Blume–Capel model on the stuffed kagome lattice, with J₁, J₁′, h and D

The infinite stuffed kagome lattice consists of the integer points (x, y), of type A where x and y are both even and B elsewhere, with metric R² = x² + xy + y². Each site has a spin S = 0 or ±1, and H = Σ J SᵢSⱼ + Σ D Sᵢ² − Σ h Sᵢ, counting each pair once, with couplings labelled by symmetry class.

class | R² | example | pairs per site
1 | 1 | (0,0) to (1,0), A–B | 3/2
1′ | 1 | (1,0) to (0,1), B–B | 3/2

Bound the ground-state energy per site, E₀, for (J₁, J₁′, h, D) = (5, 4, 13, 7), (5, 5, 23, 7), (3, 3, 1, 2) and (−4, 3, 1, 3).

With spatial averages M = ⟨S⟩, Q = ⟨S²⟩ and C = ⟨SᵢSⱼ⟩, the energy per site is E = (3/2)J₁C₁ + (3/2)J₁′C₁′ − (1/4)hM_A − (3/4)hM_B + (1/4)DQ_A + (3/4)DQ_B. An inequality that holds in every state of a small cluster can be averaged over all the cluster's symmetry images. That makes it a linear constraint on these moments in any configuration, periodic or not. Below, a, b, c, … are the values on a cluster's sites, in order, and brackets give the classes of their pairs. Each step adds a constraint that the last optimum violates, and minimizes E again. The steps were picked from a wider search, with the final certificate known.

For (5, 4, 13, 7), E = −(13/4)M_A − (39/4)M_B + (7/4)Q_A + (21/4)Q_B + (15/2)C₁ + 6C₁′. Term by term, E ≥ −53/2 at the moments (M_A, M_B, Q_A, Q_B, C₁, C₁′) = (1, 1, 0, 0, −1, −1).
On the site a (1,0) [type B], the integer N = a has ⟨N⟩ = M_B and ⟨N²⟩ = Q_B, so N(N−1) ≥ 0 gives L₁ = −M_B + Q_B ≥ 0. It was −1 at the last optimum; now linear programming gives E ≥ −85/4 at (1, 1, 0, 1, −1, −1).
On (0,0) [type A], (a)(a−1) ≥ 0 gives L₂ = −M_A + Q_A ≥ 0. It was −1; now E ≥ −39/2 at (1, 1, 1, 1, −1, −1).
On (0,0), (1,0) [types AB; in class 1], (a+b)(a+b−1) ≥ 0 gives L₃ = −M_A − M_B + Q_A + Q_B + 2C₁ ≥ 0. It was −2; now E ≥ −13 at (−1, 1, 1, 1, −1, −1).
On (1,0), (0,1) [types BB; in class 1′], (a+b)(a+b−1) ≥ 0 gives L₄ = −M_B + Q_B + C₁′ ≥ 0. It was −1; now E ≥ −7 at (−1, 1, 1, 1, −1, 0).
On the sites of L₄, (a+b−1)(a+b−2) ≥ 0 gives L₅ = 1 − 3M_B + Q_B + C₁′ ≥ 0. It was −1; now E ≥ −27/4 at (−1/2, 1/2, 1, 1, −1, −1/2).
On the equilateral triangle a (0,0), b (1,0), c (0,1) [types ABB; ab, ac in class 1; bc in 1′], (a+2b+2c−1)(a+2b+2c−2) ≥ 0 gives L₆ = 2 − 3M_A − 12M_B + Q_A + 8Q_B + 8C₁ + 8C₁′ ≥ 0. It was −11/2; now E ≥ −3 at (1, 3/4, 1, 1, −1/8, 1/4).
On the sites of L₆, (a+b+c−1)(a+b+c−2) ≥ 0 gives L₇ = 2 − 3M_A − 6M_B + Q_A + 2Q_B + 4C₁ + 2C₁′ ≥ 0. It was −5/2, but (1, −1/2, 1, 1, −3/4, −1) still reaches −3.
On the sites of L₆, (a+b+c)(a+b+c−1) ≥ 0 gives L₈ = −M_A − 2M_B + Q_A + 2Q_B + 4C₁ + 2C₁′ ≥ 0. It was −2; now E ≥ −21/8 at (0, 1/2, 0, 1, 0, −1/2).
On (1,0), (0,1), (1,1) [types BBB; all pairs in class 1′], (a+b+c−1)(a+b+c−2) ≥ 0 gives L₉ = 2 − 9M_B + 3Q_B + 6C₁′ ≥ 0. It was −5/2; now E ≥ −2 at (1, 0, 1, 2/3, 0, −2/3).
The certificate is E + 2 = (1/4)L₄ + (1/8)L₆ + (5/8)L₇ + L₈ + (1/4)L₉, in which no term is negative. From above, a search of periodic cells suggests S = +1 where x − y ≡ 0 mod 3; otherwise S = 0 (12-site √3×√3 cell). Per cell SᵢSⱼ sums to 0 over 18 and 0 over 18 pairs, and the moments are (1/3, 1/3, 1/3, 1/3, 0, 0), so E₀ = −2.
Relative to the ordering energy (a uniformly random configuration’s energy minus this one’s), 14/3 + 2 = 20/3, the gap went 368%, 289%, 263%, 165%, 75%, 71%, 15%, 15%, 9.4%, 0, and dropping one constraint reopens it to 1.3% (L₆), 15% (L₇), 15% (L₈) or 9.4% (L₉). Dropping just L₄ costs nothing. The simpler choice of S = −1 on type A and S = +1 on type B has moments (−1, 1, 1, 1, −1, 1), so the certificate's nonzero terms are L₄ = 1, L₆ = 2 and L₉ = 2, and it lies (1/4)·1 + (1/8)·2 + (1/4)·2 = 1 above the lower bound.

For (5, 5, 23, 7), E = −(23/4)M_A − (69/4)M_B + (7/4)Q_A + (21/4)Q_B + (15/2)C₁ + (15/2)C₁′. With L₁ to L₉, E ≥ −71/12 at (1, 7/9, 1, 1, 1/2, 1/3).
On the sites of L₄, −a − b + ab ≥ −1 in all 3² states, so L₁₀ = 1 − 2M_B + C₁′ ≥ 0. It was −2/9; now E ≥ −23/4 at (1, 2/3, 1, 2/3, 1/2, 1/3).
On the sites of L₃, −a − b + ab ≥ −1 in all 3² states, so L₁₁ = 1 − M_A − M_B + C₁ ≥ 0. It was −1/6; now E ≥ −17/3 at (2/3, 2/3, 2/3, 2/3, 1/3, 1/3).
The certificate is E + 17/3 = (7/4)L₇ + (7/12)L₉ + (1/2)L₁₀ + (1/2)L₁₁. Take S = −1 where x − y ≡ 0 mod 3; otherwise S = +1 (12-site √3×√3 cell). Per cell SᵢSⱼ sums to −6 over 18 and −6 over 18 pairs, and the moments are (1/3, 1/3, 1, 1, −1/3, −1/3), so E₀ = −17/3.
Relative to the ordering energy, 14/3 + 17/3 = 31/3, the gap went 2.4%, 0.81%, 0, and dropping one constraint reopens it to 11% (L₇), 5.6% (L₉), 1.1% (L₁₀) or 0.81% (L₁₁). In this structure (0,0), (0,3), (1,4) and (1,1) and their periodic copies can each change at no cost, and no two share a term, so the residual entropy is at least (1/3) ln 2 per site.

For (3, 3, 1, 2), E = −(1/4)M_A − (3/4)M_B + (1/2)Q_A + (3/2)Q_B + (9/2)C₁ + (9/2)C₁′. With L₁ to L₁₁, E ≥ −6 at (−1, −1, 1, 1, −1, −1).
On the sites of L₉, (a+b+c)(a+b+c+1) ≥ 0 gives L₁₂ = M_B + Q_B + 2C₁′ ≥ 0. It was −2; now E ≥ −7/2 at (−1, −1/3, 1, 1, −1, −1/3).
On the sites of L₆, (a+b+c)(a+b+c+1) ≥ 0 gives L₁₃ = M_A + 2M_B + Q_A + 2Q_B + 4C₁ + 2C₁′ ≥ 0. It was −10/3; now E ≥ −131/48 at (−1/3, 1/6, 1, 1, −11/24, −7/12).
On the sites of L₉, (a+b+c)(a+b+c−1) ≥ 0 gives L₁₄ = −M_B + Q_B + 2C₁′ ≥ 0. It was −1/3; now E ≥ −5/2 at (0, 0, 1, 1, −1/2, −1/2).
On the sites of L₆, ab + ac + bc ≥ −1 in all 3³ states, so L₁₅ = 1 + 2C₁ + C₁′ ≥ 0. It was −1/2; now E ≥ −15/8 at (0, 0, 0, 1, −1/4, −1/2).
On the sites of L₉, ab + ac + bc ≥ −1 in all 3³ states, so L₁₆ = 1 + 3C₁′ ≥ 0. It was −1/2; now E ≥ −5/3 at (0, 0, 2/3, 2/3, −1/3, −1/3).
The certificate is E + 5/3 = (3/8)L₈ + (1/8)L₁₂ + (1/8)L₁₃ + (3/8)L₁₄ + (5/4)L₁₅ + (5/12)L₁₆. Take S = −1 where x − y ≡ 0 mod 3; S = +1 for 2; otherwise S = 0 (12-site √3×√3 cell). Per cell SᵢSⱼ sums to −6 over 18 and −6 over 18 pairs, which matches the optimum, so E₀ = −5/3.
Relative to the ordering energy, 4/3 + 5/3 = 3, the gap went 144%, 61%, 35%, 28%, 6.9%, 0, and dropping one constraint reopens it to 8.3% (L₈), 1.4% (L₁₂), 5.6% (L₁₃), 4.2% (L₁₄), 18% (L₁₅) or 6.9% (L₁₆). For general couplings the multipliers are (h + D)/8 on L₈, (D − h)/8 on L₁₂, (D − h)/8 on L₁₃, (h + D)/8 on L₁₄, (3J₁ − 2D)/4 on L₁₅ and (6J₁′ − 3J₁ − 2D)/12 on L₁₆. Varying h alone, the proof holds for −2 ≤ h ≤ 2. Above 2 the structure is beaten by S = −1 where x − y ≡ 0 mod 3; otherwise S = +1 (12-site √3×√3 cell), with moments (1/3, 1/3, 1, 1, −1/3, −1/3).

For (−4, 3, 1, 3), E = −(1/4)M_A − (3/4)M_B + (3/4)Q_A + (9/4)Q_B − 6C₁ + (9/2)C₁′. With L₁ to L₁₆, E ≥ −6 at (0, 0, 0, 0, 1, 0).
On the sites of L₆, (b+c−a)(b+c−a+1) ≥ 0 gives L₁₇ = −M_A + 2M_B + Q_A + 2Q_B − 4C₁ + 2C₁′ ≥ 0. It was −4; now E ≥ −9/2 at (−1, 1/3, 1, 1, 1, −1/3).
On the sites of L₆, 2a² + b² + c² − 3ab − 3ac + 2bc ≥ 0 in all 3³ states, so L₁₈ = Q_A + Q_B − 3C₁ + C₁′ ≥ 0. It was −4/3; now E ≥ −41/18 at (7/9, 1/3, 1, 1, 5/9, −1/3).
On the sites of L₆, −ab − ac + bc ≥ −1 in all 3³ states, so L₁₉ = 1 − 2C₁ + C₁′ ≥ 0. It was −4/9; now E ≥ −17/10 at (3/5, 1/3, 1, 7/15, 7/15, −1/15).
On a (0,0), b (1,0), c (2,0), d (0,1), e (1,1), f (0,2) [types ABABBA], add these lines, whose means follow the arrows:
  −(b + d + e) → −3M_B
  b² + d² + e² → 3Q_B
  −(ab + ad + bc + ce + df + ef) → −6C₁
  2(bd + be + de) → 6C₁′
Over 3⁶ states the least sum is −2, so L₂₀ = 2 − 3M_B + 3Q_B − 6C₁ + 6C₁′ ≥ 0. It was −4/5; now E ≥ −3/2 at (1/2, 1/6, 1/2, 5/6, 1/3, −1/3).
The certificate is E + 3/2 = (1/2)L₁₄ + (1/4)L₁₇ + (1/2)L₁₈ + L₁₉ + (1/4)L₂₀. Take S = −1 at (0,0), (1,0), (2,1), (1,3); S = +1 at (3,0), (1,1), (0,2), (0,3); otherwise S = 0, with periods (2,2), (−2,4) (12-site √3×√3 cell). Per cell SᵢSⱼ sums to 6 over 18 and −6 over 18 pairs, and the moments are (0, 0, 2/3, 2/3, 1/3, −1/3), so E₀ = −3/2.
Relative to the ordering energy, 2 + 3/2 = 7/2, the gap went 129%, 86%, 22%, 5.7%, 0, and dropping one constraint reopens it to 7.1% (L₁₇), 11% (L₁₈), 6.3% (L₁₉) or 5.7% (L₂₀). Dropping just L₁₄ costs nothing. The simpler choice of S = 0 at (1,0); otherwise S = +1, with periods (2,0), (0,2) (4-site cell) has moments (1, 2/3, 1, 2/3, 2/3, 1/3), so the certificate's nonzero terms are L₁₄ = 2/3 and L₁₇ = 2/3, and it lies (1/2)·(2/3) + (1/4)·(2/3) = 1/2 above the lower bound.

The searches whose results were kept took 0.4 s.